Is there a gap in a dipole-conserving chain of thin-torus type?

Each site of an infinite chain has the states |0⟩, |1⟩, |2⟩, and H = Σhᵢ, where hᵢ acts on 3 consecutive sites as P₁ + P₂, with orthogonal projectors on
P₁: |020⟩ − 2|101⟩
P₂: the span of |011⟩, |012⟩, |021⟩, |022⟩, |110⟩, |111⟩, |112⟩, |120⟩, |121⟩, |122⟩, |210⟩, |211⟩, |212⟩, |220⟩, |221⟩, |222⟩
Bound Δ, the infimum of the positive spectrum over all finite defects and domain walls between zero-energy states.

All bounds are rounded outwards (lower ones down, upper ones up).

The moves conserve the count N(1) + 2N(2). Up to period 3, the repeating patterns on which no term acts are 0 and 001.

Upper bounds. H maps a finite defect in such patterns only to other shapes and positions of it, and any positive level among these is at least Δ. A search of thousands of defects for low levels gave these examples:
- …000 2 000… and …000 101 000… form a closed class, which stays in place. On it 5H = [[1,−2], [−2,4]]. Here there is 1 zero mode, and the next level is 1.
- …000 102 000… and …000 1101 000… form a closed class, which stays in place. On it 5H = [[1,−2], [−2,14]]. Here the lowest level is (15 − √185)/10 ≤ 0.1399.
- …000 2002 000…, …000 10102 000…, …000 20101 000… and …000 101101 000… form a closed class, which stays in place. On it 5H = [[2,−2,−2,0], [−2,5,0,−2], [−2,0,5,−2], [0,−2,−2,18]]. Here the lowest level is at most 0.03457, a root of 25x³ − 125x² + 120x − 4.

On 4 sites, h₁+h₂ splits the strings on which it acts into connected classes:
0011 (and 19 more with this spectrum): 1
0020 0101 (and 1 more with this spectrum): [[1,−2], [−2,4]]/5, eigenvalues 0, 1
0110 (and 35 more with this spectrum): 2
0201 1011 (and 3 more with this spectrum): [[1,−2], [−2,9]]/5, characteristic polynomial 5x² − 10x + 1, eigenvalues (5 − 2√5)/5, (5 + 2√5)/5

On 5 sites, h₁+h₂+h₃ has these classes:
00011 (and 27 more with this spectrum): 1
00020 00101 (and 4 more with this spectrum): [[1,−2], [−2,4]]/5, eigenvalues 0, 1
00110 (and 71 more with this spectrum): 2
00201 01011 (and 3 more with this spectrum): [[1,−2], [−2,9]]/5, characteristic polynomial 5x² − 10x + 1, eigenvalues (5 − 2√5)/5, (5 + 2√5)/5
01020 01101 (and 5 more with this spectrum): [[1,−2], [−2,14]]/5, characteristic polynomial 5x² − 15x + 2, eigenvalues (15 − √185)/10, (15 + √185)/10
01110 (and 71 more with this spectrum): 3
02001 10020 10101: [[1,0,−2], [0,1,−2], [−2,−2,8]]/5, eigenvalues 0, 1/5, 9/5
02011 10111 (and 7 more with this spectrum): [[6,−2], [−2,14]]/5, characteristic polynomial 5x² − 20x + 16, eigenvalues (10 − 2√5)/5, (10 + 2√5)/5
02020 02101 10120: [[2,−2,−2], [−2,14,0], [−2,0,14]]/5, characteristic polynomial (5x − 14)(5x² − 16x + 4), eigenvalues (8 − 2√11)/5, 14/5, (8 + 2√11)/5

Lower bounds. Let εₘ be the least nonzero level of m consecutive terms with open ends. Terms more than 2 apart commute, so their products are ≥ 0, and ‖h‖ ≤ 1. Squaring the block and adding its translates, as Knabe did, then gives Δ ≥ (mεₘ − 2²)/(m − 2), which no length below makes positive. A semidefinite program also looks for a γ for which H² − γH splits into positive m-term pieces and positive distant products, so Δ ≥ γ.
m | largest matrix | εₘ ≥ | in the class of | unknowns in the program | γ | seconds
3 | 3 | 0.1055 | 00201 | 70 | fails (≈ −0.90) | 0.05
4 | 4 | 0.0345 | 020020 | 240 | fails (≈ −0.60) | 0.2
5 | 5 | 0.0345 | 0020020 | 797 | fails (≈ −0.13) | 0.7

So Δ ≤ 0.03457, and none of these lower bounds is positive.